Moment hierarchy for a compass–Γ-type model on the ruby lattice, K = (1, 1), Γ = 0.2

Spins 1/2 with Pauli matrices σ = (X, Y, Z) sit on the infinite ruby lattice (3.4.6.4). Its 2D cell has six sites (A1 to A6), and A4(0,1) is A4 shifted by (0,1) cells. Each cell's twelve bonds form two symmetry classes:
class 1, K₁ = 1: x-bonds A1–A2, A1–A6, A2–A6; y-bonds A3–A4, A3–A5, A4–A5 (making triangles)
class 2, K₂ = 1: z-bonds A1–A3, A1–A4(0,1), A2–A4(1,0), A2–A5, A3–A6(−1,0), A5–A6(0,−1) (making hexagons)
H = Σ K σᵞᵢσᵞⱼ + Γ Σ (σᵅᵢσᵝⱼ + σᵝᵢσᵅⱼ) counts each bond once, with Γ = 0.2. Here γ is the bond's own axis, and α and β are the other two. Bound the ground-state energy per site, e.

Bounds and proved ranges are rounded outwards (lower ends down, upper ends up), and a tiny safety margin can shift even round values. Gaps and percentages come from the printed numbers.

Let k₁, k₂ be the means of ⟨σᵞσᵞ⟩ over each class and g₁, g₂ those of ⟨σᵅσᵝ + σᵝσᵅ⟩ over each class. Then e = k₁ + k₂ + 0.2 g₁ + 0.2 g₂. A symmetry that permutes the bonds' axes permutes X, Y and Z with them, by a rotation that includes time reversal if the permutation is odd. One bond is diagonal in Bell states, with levels −1, −1, 0.6, 1.4. Term by term, e ≥ −2 × 1 = −2.0000.

Any state bounds e from above. These repeat a unit along the given cell vectors, perhaps with commuting or disjoint gates on top, so that interval arithmetic can evaluate them on the infinite lattice.
optimized unit | repeated by | e ≤
six unentangled spins | (1,0) (0,1) | −1.0472
six spins with 12 commuting gates exp(−iθSᶻSᶻ), one a bond, in local axes | (1,0) (0,1) | −1.1287
one 15-site and one 9-site cluster | (2,0) (0,2) | −1.1303
one 15-site and one 9-site cluster joined by six 4-site gates | (2,0) (0,2) | −1.1306

The matrix ⟨P†Q⟩ over any list of operators is positive semidefinite in every state. A ground state averaged over symmetries keeps its energy, so entries can be equated under translations and 12 point operations, and many vanish or coincide by spin symmetries and time reversal. Optimizing over the remaining entries, or moments, is a semidefinite program, whose dual certificate is verified in interval arithmetic. The list is centred on A1, with 1 included, and reach is the sum of an operator's sites' distances from the centre, in bonds. For example, with A1, A2, A3, A6 as sites 0 to 3, the matrix's real part includes
P \ Q | X₀ | X₁ | X₃ | iZ₀Z₁ | iZ₀Z₃
X₀ | 1 | k₁ | k₁ | (1/2)g₁ | (1/2)g₁
X₁ | k₁ | 1 | k₁ | (1/2)g₁ | 0
X₃ | k₁ | k₁ | 1 | 0 | (1/2)g₁
iZ₀Z₁ | (1/2)g₁ | (1/2)g₁ | 0 | 1 | ⟨Z₁Z₃⟩
iZ₀Z₃ | (1/2)g₁ | 0 | (1/2)g₁ | ⟨Z₁Z₃⟩ | 1

rung | operators added (how many) | moments | e ≥ | relative gap to −1.1306 | uncertified k₁, k₂, g₁, g₂ | seconds
1 | X, Y, Z to reach 1 (15); H's own bond strings to reach 1 (12) | 21 | −1.2006 | 6.2% | −0.27, −0.86, −0.24, −0.10 | <0.1
2 | X, Y, Z to reach 2 (39); H's own bond strings to reach 3 (45) | 248 | −1.2003 | 6.2% | −0.27, −0.86, −0.24, −0.10 | 0.1
3 | other Pauli strings on bonds to reach 2 (30) | 363 | −1.1649 | 3.0% | −0.23, −0.88, −0.25, −0.07 | 0.2
4 | products of spins two steps apart to reach 2 (117) | 1349 | −1.1588 | 2.5% | −0.22, −0.88, −0.25, −0.06 | 1
5 | three-spin products to reach 2 (162) | 1349 | −1.1461 | 1.4% | −0.20, −0.88, −0.25, −0.06 | 3
6 | X, Y, Z to reach 3 (75); H's own bond strings to reach 6 (114); other Pauli strings on bonds to reach 4 (108); products of spins two steps apart to reach 3 (171); three-spin products to reach 3 (432) | 6772 | −1.1338 | 0.28% | −0.17, −0.89, −0.29, −0.05 | 120
Three-spin products live on connected triples.

Starting from rung 5's −1.1461, each group of operators is either dropped or extended by one shell, and the extensions' gains were used to choose rung 6:
operators | e ≥ if dropped | next reach (how many) | moments | e ≥ if extended
X, Y, Z | −1.1465 | 3 (75) | 2462 | −1.1429
H's own bond strings | −1.1535 | 4 (54) | 1517 | −1.1440
other Pauli strings on bonds | −1.1466 | 3 (90) | 2365 | −1.1405
products of spins two steps apart | −1.1514 | 3 (171) | 1902 | −1.1438
three-spin products | −1.1588 | 3 (432) | 2365 | −1.1355
Dropping three-spin products costs most, 0.0127 or 82% of that rung's gap. Of the extensions that were run, that of three-spin products gains most, 0.0106 or 68% of that rung's gap. Adding other Pauli strings on bonds gained 0.0354 at first, but only 0.0005 of that is lost by dropping them now.

Rung 6 raises the −2.0000 found by hand to −1.1338, with a separate certificate that isn't printed. So −1.1338 ≤ e ≤ −1.1306, which is 0.0834 to 0.0866 below the unentangled state's −1.0472. Diagonalizing 12 sites with periods (1,0) (1,−2) gives an uncertified −1.1319. Minimizing and maximizing a mean under rung 5 and e ≤ −1.1306 bounds it too.
symmetry-averaged mean | rung 6, uncertified | best trial state | proved range
k₁ | −0.174 | −0.164 | −0.265 to −0.127
k₂ | −0.892 | −0.898 | −0.945 to −0.799
g₁ | −0.289 | −0.305 | not run
g₂ | −0.049 | −0.040 | −0.144 to 0.024

At other values of Γ, rung 5 and a state with commuting gates, its repeating unit and angles chosen afresh for each row, give these bounds, beside the rung's uncertified means:
Γ | e ≥ | e ≤ | relative gap | k₁ | k₂ | g₁ | g₂
−0.4 | −1.1975 | −1.1696 | 2.4% | −0.20 | −0.85 | 0.32 | 0.04
−0.2 | −1.1401 | −1.1189 | 1.9% | −0.21 | −0.89 | 0.18 | 0.03
0 | −1.1172 | −1.0985 | 1.7% | −0.21 | −0.90 | 0.00 | 0.00
0.4 | −1.2526 | −1.2445 | 0.65% | −0.14 | −0.80 | −0.61 | −0.17
0.6 | −1.4517 | −1.4498 | 0.13% | −0.08 | −0.67 | −0.86 | −0.32
1 | −2.0001 | −1.9999 | 0.010% | 0.00 | −0.50 | −1.00 | −0.50